Charge transfer with three strictly correlated electrons on 6 sites of a honeycomb lattice

A finite lattice model has three electrons, at most one per site. Along two unit vectors at 60°, the sites are A (1,0), B (2,0), C (4,0), D (2,1), E (0,2), F (1,2):

  A B   C
     D
  E F

The Coulomb pair energy 60/r is rounded to w = 60, 35, 30, 23, 20, 17 at squared distances r² = 1, 3, 4, 7, 9, 12. For 0 ≤ x ≤ 0.8 the mean occupations are ρ = A 0.2 + x, B 0.5, C 1 − x, D 0.7, E 0.2, F 0.4. A plan is a mixture of configurations (lists of occupied sites) with these means, and V(x) is the least mean repulsion of any plan.

The pair energies are
   B  C  D  E  F
A 60 20 35 35 30
B    30 60 30 35
C       35 17 23
D          35 60
E             60

Lower bounds. For a potential u on the sites, let c be the least of repulsion minus summed u over the 20 configurations. Averaging over a plan gives V(x) ≥ c + Σ u_i ρ_i(x), a line of slope u_A − u_C. Each u below is optimal at the stated x, and a configuration that attains c is in brackets.
1. At x = 0, u = (3, 38, 1, 68, 0, 31) has c = 90 − 72 = 18 (ACD) and Σuρ = 80.6 + 2x, so V ≥ 98.6 + 2x.
2. At x = 0.8, u = (45, 65, 0, 65, 15, 35) has c = 155 − 175 = −20 (ABD) and Σuρ = 104 + 45x, so V ≥ 84 + 45x.
3. Lines 1 and 2 cross at x ≈ 0.34, where u = (37, 57, 0, 57, 15, 35) has c = 125 − 129 = −4 (ABF) and Σuρ = 92.8 + 37x, so V ≥ 88.8 + 37x.
4. Lines 1 and 3 cross at x = 0.28, where u = (8, 38, 0, 67, 5, 35) has c = 90 − 75 = 15 (ACD) and Σuρ = 82.5 + 8x, so V ≥ 97.5 + 8x.
5. Lines 1 and 4 cross at x ≈ 0.18, where u = (3, 38, 0, 67, 0, 30) has c = 90 − 70 = 20 (ACD) and Σuρ = 78.5 + 3x, so V ≥ 98.5 + 3x.

Upper bounds. At both ends, and wherever the highest line changes, a plan attains it:
x = 0: 0.3 BCF + 0.2 ACD + 0.2 BCD + 0.2 CDE + 0.1 CDF costs 0.3·88 + 0.2·90 + 0.2·125 + 0.2·87 + 0.1·118 = 98.6.
Lines 1 and 5, x = 0.1: 0.3 ACD + 0.3 BCF + 0.2 CDE + 0.1 BCD + 0.1 BDF costs 0.3·90 + 0.3·88 + 0.2·87 + 0.1·125 + 0.1·155 = 98.8.
Lines 5 and 4, x = 1/5 = 0.2: 0.4 ACD + 0.3 BCF + 0.1 BDE + 0.1 BDF + 0.1 CDE costs 0.4·90 + 0.3·88 + 0.1·125 + 0.1·155 + 0.1·87 = 99.1.
Lines 4 and 3, x = 8.7/29 = 0.3: 0.4 ACD + 0.3 BCF + 0.2 BDE + 0.1 ADF costs 0.4·90 + 0.3·88 + 0.2·125 + 0.1·125 = 99.9.
Lines 3 and 2, x = 4.8/8 = 0.6: 0.4 ACD + 0.3 ABF + 0.2 BDE + 0.1 ADF costs 0.4·90 + 0.3·125 + 0.2·125 + 0.1·125 = 111.
x = 0.8: 0.3 ABF + 0.2 ABD + 0.2 ACD + 0.2 ADE + 0.1 ADF costs 0.3·125 + 0.2·155 + 0.2·90 + 0.2·105 + 0.1·125 = 120.
Mixing neighbouring plans attains it in between, so V is exact throughout. Its greatest sag below its end-to-end chord is 6.73, and relative to that the largest gap was 31% with 2 lines, 8.6% with 3 and 1.2% with 4.

At a kink two potentials are optimal, so their difference stops a combination of counts n from fluctuating:
x | slope | in every optimal plan
0.1 | 2 → 3 | n(ABE) = 1
0.2 | 3 → 8 | n(AEF) = 1
0.3 | 8 → 37 | 29n(A) + 19n(B) + 10n(E) − 10n(D) = 19, and also n(AB) = 1
0.6 | 37 → 45 | n(ABD) = 2
For any bias b between 8 and 37, V(x) − bx is least at x = 0.3.